The Neumann gap of an undecomino

· · · A · ·
· · B C · ·
D E F G H I
J K · · · ·

With ∂ψ/∂n = 0 on the boundary of these 11 unit squares, the continuum −∇² has λ₁ = 0. Bound λ₂. Where is its eigenfunction steepest?

Bounds are rounded outwards (lower ones down, upper ones up). Widths come from the printed bounds.

Let m be the mean of ψ on a square. Over adjacent pairs, Σ(m − m′)² ≤ ∫|∇ψ|², and the variance within the squares is at most ∫|∇ψ|²/π². Adding the variances between and within them gives 1/λ₂ ≤ 1/a + 1/π², where a is the gap of the squares' graph Laplacian.

Dropping CG and JK leaves a tree. Join every pair of squares by its path. By Cauchy–Schwarz, 11/a is at most the largest total length of the paths through one link.

link | smaller side | sizes | each side's summed distances to it | total length
EF | DEJK | 4, 7 | 4, 12 | 4×7 + 7×4 + 4×12 = 104
BF | ABC | 3, 8 | 3, 14 | 3×8 + 8×3 + 3×14 = 90
FG | GHI | 3, 8 | 3, 14 | 3×8 + 8×3 + 3×14 = 90
BC | AC | 2, 9 | 1, 22 | 2×9 + 9×1 + 2×22 = 71
GH | HI | 2, 9 | 1, 22 | 2×9 + 9×1 + 2×22 = 71
DE | DJ | 2, 9 | 1, 20 | 2×9 + 9×1 + 2×20 = 67
AC | A | 1, 10 | 0, 31 | 10 + 31 = 41
HI | I | 1, 10 | 0, 31 | 10 + 31 = 41
DJ | J | 1, 10 | 0, 29 | 10 + 29 = 39
EK | K | 1, 10 | 0, 22 | 10 + 22 = 32

So a ≥ 11/104 and λ₂ ≥ 0.104. The full Laplacian has the diagonal (1, 2, 3, 2, 3, 3, 3, 2, 1, 2, 2). With 0.191 taken off it, the pivots are 0.809, 1.81, 1.02, 1.81, 2.26, 1.51, 0.258, −2.07, 1.29, 1.12, 0.0016. Only H's is negative, so a > 0.191 and λ₂ ≥ 0.187. From above, try a bilinear ψ with these corner values:

  ·   ·   ·   7   7   ·   ·
  ·   ·   3   6   7   ·   ·
−17 −14  −3   4  10  18  21
−17 −15  −9   3  12  18  21
−18 −16 −15   ·   ·   ·   ·

Summed from A to K, ∫|∇ψ|² = (4 + 262 + 100 + 40 + 532 + 640 + 348 + 304 + 54 + 30 + 172)/6 = 1243/3, ∫ψ² = (1642 + 352 + 1684 + 8950 + 4042 + 370 + 2064 + 7720 + 13716 + 9816 + 6886)/36 = 28621/18 and ∫ψ = −1/4. Without its mean, ψ gives λ₂ ≤ 0.261. On triangles of diameter h, Crouzeix–Raviart elements with Liu's correction, and conforming linear ones, give these lower and upper bounds:

h | edges | lower | upper | width/upper | time
1 | 76 | 0.208 | 0.265 | 22% | 6 ms
1/2 | 284 | 0.223 | 0.246 | 9.3% | 10 ms
1/4 | 1096 | 0.2295 | 0.2381 | 3.6% | 20 ms
1/8 | 4304 | 0.2320 | 0.2355 | 1.5% | 0.1 s (also bounding λ₃ to λ₆)

As the last mesh also gives λ₃ ≥ 0.509, the level is simple. An accurate trial state spends these percentages of its kinetic energy in each square, uncertified:

 ·  ·  ·  1  ·  ·
 ·  ·  8  4  ·  ·
 2 23 29 14 10  2
 1  6  ·  ·  ·  ·

E, F and G take 66% of it, on 27% of the area.